Certified correlations of the spin-½ Heisenberg three-leg ladder

Each cell n ∈ ℤ has spins aₙ, bₙ and cₙ of length ½ (ħ = 1), and

H = Σₙ [aₙ·aₙ₊₁ + bₙ·bₙ₊₁ + cₙ·cₙ₊₁ + aₙ·bₙ + bₙ·cₙ].

Bound the mean of O = bₙ·bₙ₊₁, averaged over n, in every ground state, and then other correlations.

Bounds, including those on probabilities, are rounded outwards (lower ones down, upper ones up). Widths and probabilities come from the printed bounds.

The spectrum of O runs from −0.75 to 0.25. A matrix-product state of bond dimension χ = 48 has energy at most U = −1.8011 per cell. A ground state of H is a trial state for H + tΣₙO, so if that operator's energy is at least L(t), then t⟨O⟩ ≥ L(t) − U.

For t = 2, that operator is the sum of the translates of

K = a₂·a₃ + 1.5 b₁·b₂ + 1.5 b₂·b₃ + c₁·c₂ + 0.9 a₂·b₂ + 0.1 a₃·b₃ + 0.1 b₁·c₁ + 0.9 b₂·c₂.

The sectors of K begin at −3.161 for total spin ½, −2.311 for 3/2, −1.342 for 5/2 and 1.75 for 7/2. So ⟨O⟩ ≥ (−3.161 + 1.8011)/2 ≥ −0.680.

For t = −1, take

K = 0.6 a₂·a₃ + 0.4 a₃·a₄ + 0.4 c₁·c₂ + 0.6 c₂·c₃ + 0.3 a₂·b₂ + 0.7 a₃·b₃ + 0.7 b₂·c₂ + 0.3 b₃·c₃.

The lowest sectors of K begin at −1.672 for total spin 0, −1.617 for 1 and −1.382 for 2. So ⟨O⟩ ≤ (−1.672 + 1.8011)/(−1) ≤ −0.129.

Averaged over translations, any state's density matrix on the consecutive sites a₁, b₁, c₁, a₂, b₂, c₂, a₃, b₃, c₃, a₄, b₄ (written a₁…b₄) has equal marginals on its first and last eight spins. Minimizing the energy over all such matrices, at round values of t picked with hindsight from the optimization below, gives:

t | L(t) | ⟨O⟩
−2 | −1.471 | ≤ −0.165
−1 | −1.589 | ≤ −0.212
−0.5 | −1.719 | ≤ −0.164
1 | −2.272 | ≥ −0.471
2 | −2.706 | ≥ −0.453
5 | −4.115 | ≥ −0.463

With t optimized for each side, and shown rounded, the interval closes as follows. Each row rests on separate certificates, which are not printed. At infinite t, H drops out, which leaves a bound on O alone, such as an end of its spectrum. Widths are fractions of the operator's spectral range.

best cluster tried of each length, by L(0) | L(0) | best t (lower, upper) | ⟨O⟩ | width | time
a₁…c₂ | −2.475 | ∞, −1.62 | −0.75 to −0.039 | 71% | 0.05 s
b₁…b₃ | −2.221 | ∞, −1.52 | −0.501 to −0.066 | 44% | 0.06 s
c₁…a₄ | −2.006 | 8.6, −1.28 | −0.748 to −0.167 | 58% | 0.1 s
a₁…c₃ | −1.910 | 3.38, −1.109 | −0.466 to −0.202 | 26% | 0.2 s
a₁…a₄ | −1.892 | 2.81, −1.05 | −0.460 to −0.210 | 25% | 0.5 s
a₁…b₄ | −1.883 | 2.17, −1.033 | −0.453 to −0.213 | 24% | 2 s

Without any U, a₁…b₄ allows −0.501 to 0.25; with U = −1.24999 (χ = 1), −0.501 to 0.103; with U = −1.516 (χ = 2), −0.500 to −0.023; with U = −1.69 (χ = 4), −0.485 to −0.124; with U = −1.78 (χ = 8), −0.461 to −0.193.

The same method bounds other means. The last two columns, from the density matrix that gives L(0) and from the trial state, are uncertified.

operator | spectral range | proved on a₁…b₄ | width | at L(0) | trial state
aₙ·aₙ₊₁ | 1 | −0.491 to −0.284 | 21% | −0.417 | −0.375
bₙ·bₙ₊₁ | 1 | −0.453 to −0.213 | 24% | −0.354 | −0.317
aₙ·bₙ | 1 | −0.550 to −0.115 | 44% | −0.348 | −0.367
cₙ·aₙ₊₁ | 1 | −0.350 to 0.023 | 37% | −0.168 | −0.177
aₙ·cₙ | 1 | −0.019 to 0.248 | 27% | 0.167 | 0.187
bₙ·aₙ₊₁ | 1 | 0.075 to 0.25 | 18% | 0.209 | 0.204
cₙ·aₙ₊₂ | 1 | −0.041 to 0.243 | 28% | 0.150 | 0.139
bₙ·aₙ₊₂ | 1 | −0.357 to −0.022 | 34% | −0.198 | −0.156
aₙ·aₙ₊₂ | 1 | 0.061 to 0.25 | 19% | 0.230 | 0.170

These averages over n have consequences. The spins aₙ and aₙ₊₁ are entangled for at least some n, as −0.284 < −0.25, the limit for separable states, and form a singlet with mean probability 53.4 to 74.1%. The signs of ⟨cₙ·aₙ₊₁⟩, ⟨aₙ·cₙ⟩ and ⟨cₙ·aₙ₊₂⟩ stay open.